Is there a gap in a qubit chain with the moves 001 ↔ 010 and 011 ↔ 110?

Each site of an infinite chain has the states |0⟩, |1⟩, and H = Σhᵢ, where hᵢ acts on 3 consecutive sites as P₁ + P₂ + P₃, with orthogonal projectors on
P₁: 2|001⟩ − |010⟩
P₂: |011⟩ − 2|110⟩
P₃: |111⟩
Bound Δ, the infimum of the positive spectrum over all finite defects and domain walls between zero-energy states.

All bounds are rounded outwards (lower ones down, upper ones up). The percentage width comes from the printed bounds, as does the percentage after “at least”, which is rounded down.

The moves conserve the count N(1). Up to period 3, the repeating pattern on which no term acts is 0.

Upper bounds. H maps a finite defect in such patterns only to other shapes and positions of it, and any positive level among these is at least Δ (z is the Bloch phase per step, tried at ±1). A search of hundreds of defects for low levels gave this example:
- …000 1 000… only hops, in steps of 1. On it 5H = 5 − 2z − 2z⁻¹. At z = 1 this is 1/5.

On 4 sites, h₁+h₂ splits the strings on which it acts into connected classes:
0001 0010 0100: [[4,−2,0], [−2,5,−2], [0,−2,1]]/5, eigenvalues 0, 3/5, 7/5
0011 0101 0110 1100: [[5,−2,−2,0], [−2,1,0,0], [−2,0,5,−2], [0,0,−2,4]]/5, characteristic polynomial x(x − 1)(25x² − 50x + 17), eigenvalues 0, (5 − 2√2)/5, 1, (5 + 2√2)/5
0111 1101: [[6,−2], [−2,4]]/5, characteristic polynomial 5x² − 10x + 4, eigenvalues (5 − √5)/5, (5 + √5)/5
1001 1010: [[4,−2], [−2,1]]/5, eigenvalues 0, 1
1011 1110: [[1,−2], [−2,9]]/5, characteristic polynomial 5x² − 10x + 1, eigenvalues (5 − 2√5)/5, (5 + 2√5)/5
1111: 2

On 5 sites, h₁+h₂+h₃ has these lowest classes:
00001 00010 00100 01000: [[4,−2,0,0], [−2,5,−2,0], [0,−2,5,−2], [0,0,−2,1]]/5, characteristic polynomial x(x − 1)(25x² − 50x + 17), eigenvalues 0, (5 − 2√2)/5, 1, (5 + 2√2)/5
00011 00101 00110 01001 01010 01100 11000: [[5,−2,−2,0,0,0,0], [−2,5,0,−2,0,0,0], [−2,0,9,0,−2,−2,0], [0,−2,0,5,−2,0,0], [0,0,−2,−2,2,0,0], [0,0,−2,0,0,5,−2], [0,0,0,0,0,−2,4]]/5, eigenvalues 0.0407, 0.445, 0.544, 0.926, …
00111 01011 01101 01110 11001 11010: [[10,−2,−2,0,0,0], [−2,2,0,−2,0,0], [−2,0,5,0,−2,0], [0,−2,0,10,0,−2], [0,0,−2,0,8,−2], [0,0,0,−2,−2,5]]/5, characteristic polynomial (25x² − 75x + 46)(125x⁴ − 625x³ + 980x² − 500x + 64), eigenvalues 0.191, 0.618, (15 − √41)/10, 1.85, …
01111 11011 11110: [[11,−2,0], [−2,5,−2], [0,−2,14]]/5, characteristic polynomial 25x³ − 150x² + 271x − 134, eigenvalues 0.805, 2.30, 2.90
10001 10010 10100: [[4,−2,0], [−2,5,−2], [0,−2,1]]/5, eigenvalues 0, 3/5, 7/5
10011 10101 10110 11100: [[5,−2,−2,0], [−2,1,0,0], [−2,0,5,−2], [0,0,−2,9]]/5, characteristic polynomial 125x⁴ − 500x³ + 610x² − 220x + 1, eigenvalues 0.00460, 0.641, 1.36, 2.00

Lower bounds. Let εₘ be the least nonzero level of m consecutive terms with open ends. Terms more than 2 apart commute, so their products are ≥ 0, and ‖h‖ ≤ 1. Squaring the block and adding its translates, as Knabe did, then gives Δ ≥ (mεₘ − 2²)/(m − 2), which no length below makes positive. More flexibly, a semidefinite program makes Σᵢⱼhᵢhⱼ/(m − |i − j|) − γΣhᵢ/m + Y⊗1 − 1⊗Y ≥ 0 on the block, where Y acts on the excited states of m − 1 terms, within each class of strings that they connect. Over all translates Y cancels and only distant products are missing, so H² ≥ γH and Δ ≥ γ.
m | largest matrix | εₘ ≥ | in the class of | unknowns in Y | γ | seconds
3 | 7 | 0.00460 | 10011 | 17 | fails (≈ −0.38) | 0.03
4 | 13 | 0.0426 | 100011 | 78 | 0.148 | 0.09
5 | 24 | 0.0523 | 0000011 | 280 | 0.199999 | 0.1
6 | 46 | 0.0523 | 00000011 | – | not run | 0.03
7 | 86 | 0.0523 | 000000011 | – | not run | 0.05
8 | 166 | 0.0522 | 0000000011 | – | not run | 0.1
9 | 314 | 0.0522 | 00000000011 | – | not run | 0.3

What mattered at m = 5. Each version of that inequality is limited by a worst block state (uncertified), whose products at distance 0, 1, … add up to about the best γ, in units of its energy. With Y = 0 it has 40, 1, 47, 11, 1% of its energy on successive terms, whereas Y forces equal shares.
version | % of its energy in the leading parts of h | products by distance | γ
Y = 0 | P₂: 55, P₁: 45 | 1.000, −0.234, −1.249, 0.0002, ≈0 | none
no products beyond distance 2 | P₁: 59, P₂: 39, P₃: 2 | 1.000, −0.248, −0.554 | 0.1980
full | P₁: 100 | 1.000, −0.800, ≈0, ≈0, ≈0 | 0.199999

So 0.199999 ≤ Δ ≤ 1/5, a width of under 0.001% of the upper bound. The level ε₉ ≤ 0.0523, with 35, <1, 48, 14, 3, <1, <1, ≈0, ≈0% of its energy on successive terms, lies at least 73% below Δ: the ends put it inside the bulk gap.